Density-matrix bounds for SnS₂ as the orbital space grows

The model geometry is linear, with these bond lengths in Å: each Sn–S 2.20. H(M) is the Coulomb Hamiltonian of 10 electrons in the 5 highest filled orbitals of restricted Hartree–Fock/def2-SVP (core potential on Sn) and the first M − 5 of their MP2 natural virtual orbitals, with 22 inner orbitals (8 ag, 1 b₁g, 2 b₂g, 2 b₃g, 5 b₁u, 2 b₂u, 2 b₃u) kept full. This finite model is defined by its integrals in double precision, and its lower bounds say nothing about the continuum.

Orbitals (D2h labels; main atomic weights; outer means beyond the valence shells):
1 (b₁u): σ(Sn–S); S 3p 74%, Sn 5p 14%
2 (b₂u), 3 (b₃u): π(Sn–S); S 3p 74%, Sn 5p 25%
4 (b₂g), 5 (b₃g): nonbonding π; S 3p 98%
6 (b₂u), 7 (b₃u): π*(Sn–S); Sn 5p 69%, S 3p 24%
8 (ag): σ*(Sn–S); S 3p 55%, Sn 5s 36%
9 (b₁u): partly outer σ
10 (b₂g), 11 (b₃g): outer π

E(M) is its lowest singlet eigenvalue, in millihartree (mEh) from the Hartree–Fock determinant Φ, at −1008.1806 hartree. How tight are the lower bounds at M = 7, 8, 9 and 11, and does a bound for one space hold in the next?

Energy bounds are rounded outwards (lower ones down, upper ones up), and the tabulated MP2, CCSD and CCSD(T) energies towards E. The gaps and percentages that follow come from the printed numbers.

⟨H⟩ is linear in the one- and two-electron density matrices (the moments), so its minimum under conditions that every state obeys is a lower bound, here certified in interval arithmetic. The minimizing moments are called the optimum. With annihilators a, occupations n = a†a and their total N, ⟨B†B⟩ ≥ 0 for any linear combination B of monomials aa (D), a†a† (Q) or a†a (G). For aaa (T1) or a†aa (T2), the three-electron terms cancel in ⟨B†B + BB†⟩ ≥ 0. The moments are spin-invariant, and obey the sum rules ⟨X(N − 10)⟩ = ⟨XS_z⟩ = 0 for X = 1 or a†a.

The MP2 occupations of orbitals 6 to 11 are 0.038, 0.038, 0.031, 0.012, 0.011, 0.011. Full CI gives the trial states Ψ, which are numerically exact.
M | determinants | totally symmetric singlet functions | distinct moments | E ≤
7 | C(7,5)² = 441 | 41 | 143 | −25.8036
8 | C(8,5)² = 3,136 | 178 | 196 | −50.671
9 | C(9,5)² = 15,876 | 726 | 288 | −60.994
11 | C(11,5)² = 213,444 | 7,856 | 589 | −85.818

Lower bounds, each with its gap over the correlation energy −E(M) and its seconds:
M | DQ | DQG | DQG+T1 | DQG+T1+T2
7 | −64.9 (152%, 0.03) | −26.577 (3.0%, 0.05) | −26.465 (2.6%, 0.1) | −25.8308 (0.11%, 0.3)
8 | −338 (567%, 0.03) | −56.28 (11%, 0.06) | −54.11 (6.8%, 0.1) | −51.026 (0.70%, 0.6)
9 | −753 (1135%, 0.05) | −71.58 (17%, 0.1) | −66.00 (8.2%, 0.2) | −61.547 (0.91%, 1.3)
11 | −1786 (1981%, 0.2) | −102.90 (20%, 0.2) | −94.99 (11%, 1) | −86.435 (0.72%, 7.6)

At M = 7 (moments are uncertified), the DQG optimum violates T2, for example on orbitals 2, 3 [π(Sn–S)] and 6, 7 [π*(Sn–S)]. Take B₁ = a†₃↓a₇↑a₂↓ and B₂ = a†₃↓a₆↓a₃↑ (braces are anticommutators).
rounded mean of | Ψ | DQG
{B₁†, B₁} = n₂↓(1−n₃↓)n₇↑ + (1−n₂↓)n₃↓(1−n₇↑) = n₃↓ − n₂↓n₃↓ + n₂↓n₇↑ − n₃↓n₇↑ | 0.0077 | 0.0084
{B₂†, B₂} = n₃↑(1−n₃↓)n₆↓ + (1−n₃↑)n₃↓(1−n₆↓) | 0.0033 | 0.0019
{B₁†, B₂} = [(1−n₃↓) + n₃↓]a†₂↓a†₇↑a₆↓a₃↑ = a†₂↓a†₇↑a₆↓a₃↑ | 0.0045 | 0.0047
In the last column the cross term's size exceeds the Cauchy–Schwarz limit √(0.0084×0.0019) = 0.0040. For B = B₁ − 2B₂, ⟨B†B + BB†⟩ = 0.0084 + 4×0.0019 − 4×0.0047 = −0.0028, against 0.0029 in Ψ. Alone, this 2×2 block gives E ≥ −26.556, closing 2.7% of the gap.

At M = 8, the DQG optimum violates T1, for example on orbitals 3 [π(Sn–S)], 4 [nonbonding π] and 7 [π*(Sn–S)]. Take B₁ = a₄↑a₃↓a₃↑ and B₂ = a₇↓a₇↑a₄↑.
rounded mean of | Ψ | DQG
{B₁†, B₁} = n₃↑n₃↓n₄↑ + (1−n₃↑)(1−n₃↓)(1−n₄↑) = 1 − n₃↑ − n₃↓ − n₄↑ + n₃↑n₃↓ + n₃↑n₄↑ + n₃↓n₄↑ | 0.9735 | 0.9744
{B₂†, B₂} = n₄↑n₇↑n₇↓ + (1−n₄↑)(1−n₇↑)(1−n₇↓) | 0.0044 | 0.0038
{B₁†, B₂} = [n₄↑ + (1−n₄↑)]a†₃↑a†₃↓a₇↓a₇↑ = a†₃↑a†₃↓a₇↓a₇↑ | −0.0576 | −0.0736
In the last column the cross term's size exceeds the Cauchy–Schwarz limit √(0.9744×0.0038) = 0.0608. For B = B₁ + 10B₂, ⟨B†B + BB†⟩ = 0.9744 + 100×0.0038 − 20×0.0736 = −0.1176, against 0.2615 in Ψ. Alone, this 2×2 block gives E ≥ −56.24, closing 0.7% of the gap.

At M = 8, the DQG optimum violates T2, for example on orbitals 2, 3 [π(Sn–S)] and 7 [π*(Sn–S)]. For B = a†₂↑a₇↑a₃↑, {B†, B} = (1−n₂↑)n₃↑n₇↑ + n₂↑(1−n₃↑)(1−n₇↑) = n₂↑ − n₂↑n₃↑ − n₂↑n₇↑ + n₃↑n₇↑ has the mean 0.001 in Ψ, but −0.002 in that optimum. Alone, this inequality gives E ≥ −56.01, closing 4.8% of the gap.

At M = 9, the DQG optimum violates T1, for example on orbitals 1 [σ(Sn–S)], 4 [nonbonding π], 7 [π*(Sn–S)], 8 [σ*(Sn–S)] and 9 [partly outer σ]. Take B₁ = a₉↑a₈↑a₇↓ and B₂ = a₉↑a₄↓a₁↑.
rounded mean of | Ψ | DQG
{B₁†, B₁} = n₇↓n₈↑n₉↑ + (1−n₇↓)(1−n₈↑)(1−n₉↑) = 1 − n₇↓ − n₈↑ − n₉↑ + n₇↓n₈↑ + n₇↓n₉↑ + n₈↑n₉↑ | 0.955 | 0.953
{B₂†, B₂} = n₁↑n₄↓n₉↑ + (1−n₁↑)(1−n₄↓)(1−n₉↑) | 0.005 | 0.000
{B₁†, B₂} = [n₉↑ + (1−n₉↑)]a†₇↓a†₈↑a₄↓a₁↑ = a†₇↓a†₈↑a₄↓a₁↑ | −0.058 | −0.064
In the last column B₂ has a mean square of about zero, which by Cauchy–Schwarz leaves no room for such a cross term. For B = B₁ + 10B₂, ⟨B†B + BB†⟩ = 0.953 + 100×0.000 − 20×0.064 = −0.327, against 0.295 in Ψ. Alone, this 2×2 block gives E ≥ −71.37, closing 2.0% of the gap.

The best bounds enclose the fall in E at each step. The last two columns name the first trial state that lies below the smaller space's lower bound.
step | at least | at most | undercuts DQG | undercuts DQ
7 → 8 | −25.8308 − (−50.671) = 24.8402 | −25.8036 − (−51.026) = 25.2224 | M = 8 | M = 11
8 → 9 | −51.026 − (−60.994) = 9.968 | −50.671 − (−61.547) = 10.876 | M = 9 | none here
9 → 11 | −61.547 − (−85.818) = 24.271 | −60.994 − (−86.435) = 25.441 | M = 11 | none here
So a bound does not carry over: the best one for M = 7, 8 or 9 is provably false in the next space.

Floating-point approximations, and the side of E(M) on which the bounds put them:
M | MP2 | CCSD | CCSD(T)
7 | −20.7 above | −23.8 above | −25.50 above
8 | −43.7 above | −47.4 above | −50.650 above
9 | −51.6 above | −58.0 above | −60.77 above
11 | −74.8 above | −83.2 above | −85.27 above
With all 35 virtual orbitals, MP2 gives −176.4.